How much charge puts LiH³⁺'s 1sσ level at −50/9?

An electron in ℝ³ has H = −½Δ − λ(3/r_A + 1/r_B) in atomic units, with A and B fixed 0.3 apart. 1sσ is the lowest level with axial angular momentum 0. We enclose the coupling λ at which its energy is −50/9.

Bounds are rounded outwards (lower ones down, upper ones up), and the denominator ⟨P·WP⟩ is rounded down. Gaps come from the printed bounds.

Put ξ = (r_A+r_B)/0.3, η = (r_B−r_A)/0.3 and ψ = e^(−0.5ξ)P(ξ,η). Times 2r_Ar_B, the equation becomes LP = λWP, with W = 1.2ξ + 0.6η ≥ 0.6 and
LP = −(ξ²−1)(P_ξξ − P_ξ) − 2ξ(P_ξ − 0.5P) − (1−η²)(P_ηη − 0.25P) + 2ηP_η.
L is symmetric for the weight e^(−ξ), under which ξ and η are independent, with ⟨ξ⟩ = 2, ⟨ξ²⟩ = 5, ⟨ξ³⟩ = 16, ⟨ξ⁴⟩ = 65, ⟨η²⟩ = 1/3, ⟨η⁴⟩ = 1/5, ⟨η⁶⟩ = 1/7 and ⟨η⁸⟩ = 1/9.

λ is the lowest eigenvalue of this problem, and Temple's bound needs a floor ρ under the second. The values of 1/λ are the eigenvalues of the attraction relative to −½Δ + 50/9. For one charge Z they are (3/10)Z times 1 (once), 1/2, 1/3, …, from hydrogen's levels at m = 0. By Weyl's inequality, the sum's second is at most A's second plus B's first. So 1/λ₂ ≤ (9/10)(1/2) + (3/10)(1), and ρ = 4/3 will do. Adding the two top ones already gives λ ≥ 5/6.

L acts as
L(1) = 0.25 + ξ − 0.25η²,
L(η) = 2.25η + ξη − 0.25η³,
L(η²) = −2 + 6.25η² + ξη² − 0.25η⁴,
L(ξ) = −1 − 1.75ξ + 2ξ² − 0.25ξη²,
so P = 58 + ξ + 16η + 4η² has LP = 5.5 + 56.25ξ + 36η + 2ξ² + 16ξη + 10.5η² + 3.75ξη² − 4η³ − η⁴ and WP = 69.6ξ + 34.8η + 1.2ξ² + 19.8ξη + 9.6η² + 4.8ξη² + 2.4η³.
Then ⟨P·LP⟩/⟨P·WP⟩ ≈ 8631.862/9787.840, the mean, is between 0.88189 and 0.8819, so λ ≤ 0.8819. The residual f = LP − 0.88WP is
5.5 − 4.998ξ + 5.376η + 0.944ξ² − 1.424ξη + 2.052η² − 0.474ξη² − 6.112η³ − η⁴.
Averaged over η, f² is about 37.768 − 63.430ξ + 38.578ξ² − 9.7345ξ³ + 0.89114ξ⁴, and its exact coefficients give ⟨f²⟩ ≤ 5.97. The variance is at most ⟨f²/W⟩/⟨P·WP⟩, and W ≥ 0.6 puts that under 5.97/(0.6×9787.840) ≤ 0.00102. Temple's bound, mean − variance/(ρ − mean), is λ ≥ 0.88189 − 0.00102/(4/3 − 0.8819) ≥ 0.8796.

Goerisch's device recovers what W ≥ 0.6 wastes: for any polynomial w, ⟨f²/W⟩ ≤ 2⟨fw⟩ − ⟨Ww²⟩ + ⟨(f−Ww)²⟩/0.6. From 9.95 at w = 0, the best w of degrees (0,1) in ξ and η gives 8.08 (λ ≥ 0.88006), (1,2) gives 5.13 (λ ≥ 0.88072), (1,4) gives 4.23 (λ ≥ 0.88093), (2,6) gives 2.48 (λ ≥ 0.88132) and (4,8) gives 1.76 (λ ≥ 0.88149).

At w = 0, dropping any term but the 58 from 58 + ξ + 16η + 4η² leaves [0.737, 0.902] without 16η, [0.861, 0.883] without 4η² and [0.8771, 0.8823] without ξ.

Lehmann's method maximizes Temple's bound over all P of given degrees in ξ and η, still with ρ = 4/3. The small w has the same degrees as P, and the large w, which the gap refers to, one more in ξ and two more in η. Each row raises whichever degree turns out to help more.
degrees | λ ≥ (small w) | λ ≥ (large w) | λ ≤ | gap/λ | time
(0,0) | 0.736 | 0.839 | 0.903 | 7.3% | 2 ms
(0,1) | 0.8614 | 0.8748 | 0.8831 | 0.94% | 6 ms
(0,2) | 0.8780 | 0.8803 | 0.8823 | 0.23% | 8 ms
(1,2) | 0.88084 | 0.88139 | 0.88186 | 0.053% | 20 ms
(2,2) | 0.88135 | 0.88162 | 0.88183 | 0.024% | 40 ms
(2,3) | 0.881622 | 0.881717 | 0.881816 | 0.011% | 50 ms
(3,3) | 0.881750 | 0.881779 | 0.881812 | 0.0037% | 0.1 s
(4,3) | 0.881787 | 0.881798 | 0.881811 | 0.0015% | 0.2 s
(5,3) | 0.8818000 | 0.8818051 | 0.8818104 | 0.00060% | 0.3 s

By scaling, charges 3 and 1 at the distance 0.3λ have the energy (−50/9)/λ². By the virial theorem, distance times energy falls as they part, so LiH³⁺ at 0.3 has 1sσ below (−50/9)/0.881811 ≤ −6.300.